Exactly solvable pieces for the spin-3/2 Heisenberg model on the stacked honeycomb lattice, J = (1, 1)

Spins 3/2 sit on the infinite stacked honeycomb lattice (identical layers directly above each other). Its 3D cell has two sites (A1, A2), and A2(−1,0,0) is A2 shifted by (−1,0,0) cells. Each cell's five bonds form two symmetry classes:
class 1, J₁ = 1: A1–A2, A1–A2(−1,0,0), A1–A2(0,−1,0) (in a layer, making sheets)
class 2, J₂ = 1: A1–A1(0,0,1), A2–A2(0,0,1) (between layers, making chains)
H = Σ J Sᵢ·Sⱼ counts each bond once, with ħ = 1. Bound the ground-state energy per site, e.

Decimal bounds are rounded outwards (lower ones down, upper ones up). Gaps and percentages come from the printed numbers.

Let cₖ be the mean of ⟨S·S⟩ over class k. The classes have 3/2 and 1 bonds per site, so e = (3/2)c₁ + c₂. An operator inequality on a small piece, averaged over its symmetry copies, constrains c₁ and c₂ in any state. Minimizing e under such constraints gives a lower bound. A piece's sites are numbered as listed, and a sum of spins shares its letter with its quantum number.

Single bonds allow −15/4 ≤ c₁, c₂ ≤ 9/4, so e ≥ −75/8, with the optimum c = (−15/4, −15/4).

Stars.
(a) On the five-arm star {A1, A2, A1(0,0,1), A1(0,0,−1), A2(−1,0,0), A2(0,−1,0)}, K = S₂+…+S₆ and T = S₁+K give S₁·K = (1/2)T(T+1) − (1/2)K(K+1) − 15/8, with minimum −51/4 at (K, T) = (15/2, 6) (next −45/4 at (13/2, 5), then −39/4 at (11/2, 4)). Its bonds 1–2, 1–5, 1–6 (class 1) and 1–3, 1–4 (class 2) give 3c₁ + 2c₂ ≥ −51/4, which the last optimum's −75/4 violates.
By (a), e = (1/2)(3c₁ + 2c₂) ≥ −51/8, now at c = (−11/4, −9/4).

Complete multipartite pieces.
(b) On the square {A1, A2(0,0,1), A2, A1(0,0,1)} (opposite corners first), K = S₁+S₂, L = S₃+S₄ and T = K+L give K·L = (1/2)T(T+1) − (1/2)L(L+1) − (1/2)K(K+1), with minimum −12 at (K, L, T) = (3, 3, 0) (next −11 at (3, 3, 1)). Its bonds 1–3, 2–4 (class 1) and 1–4, 2–3 (class 2) give 2c₁ + 2c₂ ≥ −12, which the last optimum's −10 satisfies.
They gain nothing, as c = (−11/4, −9/4) still satisfies the one inequality kept for these pieces.

Trial states give upper bounds.
Put A2 down and A1 up, reversing with each step along the third axis. Then 3 of 3 and 2 of 2 bonds are antiparallel, so c = (−9/4, −9/4) and e ≤ −45/8 = −5.625.
On each antiparallel bond, with i up and j down, now apply exp(−2iθ SˣᵢSʸⱼ), and write s = sin θ, u = cos θ. These gates commute, and a partner of spin S shortens a site's mean spin by u^(2S). Summing 2S over a site's partners gives m = 15. With g = uᵐ⁻¹, a gated bond's ⟨S·S⟩ is multiplied by gᵢgⱼ + s(gᵢ + gⱼ):
  c₁ = −(9/4)u²⁸ − (9/2)su¹⁴
  c₂ = −(9/4)u²⁸ − (9/2)su¹⁴
At s = 0.07, c ≈ (−2.4048, −2.4048) and e ≤ −6.0120.

Each row keeps the pieces above it, except in the last column. Gaps run from the exact fractions above to the −6.0120 of the gated state, relative to its magnitude.
pieces added | inequalities kept for these pieces (the strongest for each left side) | e ≥ | gap | e ≥ from these and single bonds
single bonds | 4 | −9.3750 | 56% | −9.3750
stars | 7 | −6.3750 | 6.0% | −6.3750
complete multipartite pieces | 1 | −6.3750 | 6.0% | −7.8750
The last column also rests on:
  for complete multipartite pieces, e = (1/2)c₁ + (1/2)(2c₁ + 2c₂) ≥ −15/8 − 6 = −63/8
Of the inequalities kept in all rows together, six aren't printed above, as no bound in the table needs them.

So −6.3750 ≤ e ≤ −6.0120. With e ≤ −6.0120, the inequalities above force c₁ ≤ −1.508; c₂ ≤ −0.387.

Varying J₂ alone also uses:
  3c₁ ≥ −33/4, from equal weights on the three-arm star {A1, A2, A2(−1,0,0), A2(0,−1,0)}
  c₁ + 2c₂ ≥ −33/4, from equal weights on the three-arm star {A1, A2, A1(0,0,1), A1(0,0,−1)}
The bound is then a broken line:
J₂ | optimal c | e ≥
0 to 1 | (−11/4, −9/4) | −33/8 − (9/4)J₂
1 to 2 | (−9/4, −3) | −27/8 − 3J₂